Certified bond orders and charges of divinyl ether in the Pariser–Parr–Pople model

The molecule is C₄H₆O, with the SMILES C=COC=C. Its five heavy atoms, numbered in that order, have one π orbital each, and the four bonds are 1–2–3–4–5. The Hamiltonian is H = −t Σ hᵢⱼ + Σ εᵢnᵢ + U Σ nᵢ↑nᵢ↓ + Σ Vᵢⱼ(nᵢ − zᵢ)(nⱼ − zⱼ), where hᵢⱼ = Σσ (c†ᵢσ cⱼσ + h.c.) hops along a bond. Here t = 2.4 eV and U = 11.26 eV. The site energy εᵢ is −12 eV on oxygen 3, and 0 elsewhere. The core charge zᵢ is 2 on atom 3, and 1 elsewhere. The geometry is idealized as flat, with bonds of 1.4 Å and 120° angles; 1–2–3–4 and 2–3–4–5 are trans. The last sum has each pair of atoms once. At r Å apart, Vᵢⱼ is Ohno's form U/√(1 + (Ur/14.4)²) rounded to 0.01 eV, which at the shortest distances gives 7.59 eV at 1.40 Å, 5.25 eV at 2.425 Å and 3.67 eV at 3.704 Å.

Consider the lowest state of this finite lattice model with six π electrons and total spin S = Sᶻ = 0, or the equal mixture if there are several. We bound its expectation values of nine local operators X, such as h₁₂, n₃, n₂↑n₂↓ and S₁·S₂. A bond's order is ⟨hᵢⱼ⟩/2.

Bounds are rounded outwards (lower ones down, upper ones up). Ratios and percentages come from the printed numbers.

The Hückel levels are −12.923, −2.400, −1.897, 2.400 and 2.820 eV, so six free electrons close a shell below a gap of 4.297 eV. Atom by atom, the frontier orbitals are (0.54, 0.43, −0.20, 0.43, 0.54) at −1.897 eV and (0.50, −0.50, 0, 0.50, −0.50) at 2.400 eV. A numerical eigenvector of spin 0 over 100 determinants shows that the lowest singlet has ⟨H⟩ ≤ −21.0463 eV, against −20.3763 eV for the best determinant found, a correlation energy of 0.6700 eV. So that singlet's ⟨X⟩ lies between the least and greatest values over all moments that obey its ceiling on ⟨H⟩, make ⟨A†B⟩ a positive semidefinite matrix, and have ⟨A†Z⟩ = 0 for Z = Σnᵢ − 6 and the total Sᶻ and S⁺. They are also invariant under spin rotations and the symmetry (1↔5, 2↔4). A and B run over 1, cᵢσ, nᵢ, nᵢ↑nᵢ↓, cᵢ↑cᵢ↓ and the spins Sᵢ and the families below, together with adjoints, spin-rotated images and i ↔ j.

level | added | moments | ⟨H⟩ ≥ | room under the ceiling | room/correlation energy | seconds for all X
1 | nᵢ↓cᵢ↑ on the 5 atoms | 62 | −21.8015 | 0.7552 | 113% | 0.7
2 | c†c and cc on all 10 pairs (the D, Q and G conditions); Sᶻᵢcⱼ↑ + S⁻ᵢcⱼ↓ on the 4 bonds | 168 | −21.0576 | 0.0113 | 1.7% | 2.5
3 | nᵢcⱼ↑ on the 4 bonds; c†ⱼ↓cᵢ↑cᵢ↓ on the 4 bonds; Sᶻᵢcₖ↑ + S⁻ᵢcₖ↓ on the 3 pairs i, k two bonds apart; the spin-½ parts of c†cc, one factor per atom, on the 3 connected triples | 407 | −21.0471 | 0.0008 | 0.12% | 8.5
4 | stationarity conditions, ⟨[H, A†B]⟩ = 0, true of any eigenstate, for A and B of the form cᵢ↑ or nᵢ↓cᵢ↑ | 420 | −21.0471 | 0.0008 | 0.12% | 8.6

Each end of each interval on ⟨X⟩ has its own verified certificate.

X | free electrons | level 1 | level 2 | level 3 | level 4 | symmetry-averaged trial state
h₁₂ | 1.958 | [1.21, 1.94] | [1.714, 1.791] | [1.7486, 1.7681] | [1.7497, 1.7669] | 1.7587
h₂₃ | 0.365 | [0.36, 1.16] | [0.612, 0.710] | [0.6429, 0.6684] | [0.6524, 0.6591] | 0.6555
h₁₂ − h₂₃ | 1.593 | [0.13, 1.54] | [1.016, 1.168] | [1.0833, 1.1221] | [1.0928, 1.1123] | 1.1032
n₂ | 0.937 | [0.79, 1.33] | [0.993, 1.058] | [1.0156, 1.0324] | [1.0226, 1.0255] | 1.0240
n₃ | 1.941 | [1.32, 1.94] | [1.749, 1.815] | [1.7788, 1.7956] | [1.7852, 1.7892] | 1.7874
n₂↑n₂↓ | 0.220 | [0.07, 0.44] | [0.174, 0.213] | [0.1883, 0.1985] | [0.1913, 0.1954] | 0.1934
n₃↑n₃↓ | 0.942 | [0.36, 0.94] | [0.758, 0.821] | [0.7868, 0.8026] | [0.7922, 0.7971] | 0.7949
S₁·S₂ | −0.359 | [−0.59, 0.61] | [−0.466, −0.429] | [−0.4528, −0.4433] | [−0.4520, −0.4441] | −0.4482
S₂·S₃ | −0.012 | [−0.46, 0.31] | [−0.048, −0.027] | [−0.0358, −0.0309] | [−0.0353, −0.0314] | −0.0332

Level 1 proves that bond 1–2 has a higher order than 2–3. Level 2 proves that the interaction lowers ⟨n₂↑n₂↓⟩ and that the interaction lowers ⟨S₁·S₂⟩. Level 3 proves that atom 2 has a negative π charge. Subtracting level 4's intervals of h₁₂ and h₂₃ would give [1.0906, 1.1145], 1.23 times as wide as bounding the difference itself.

A worse trial state raises the ceiling. At level 3 the interval for h₂₃ then grows like this:

ceiling raised by | room | interval | width/√room
0 | 0.0008 | [0.6429, 0.6684] | 0.90
0.0008 | 0.0016 | [0.6374, 0.6739] | 0.91
0.002 | 0.0028 | [0.6314, 0.6798] | 0.91
0.01 | 0.0108 | [0.6076, 0.7031] | 0.92

From the first row to the third, the width goes as the room to the power 0.51, near the ½ expected if the least energy at fixed ⟨X⟩ is quadratic in ⟨X⟩.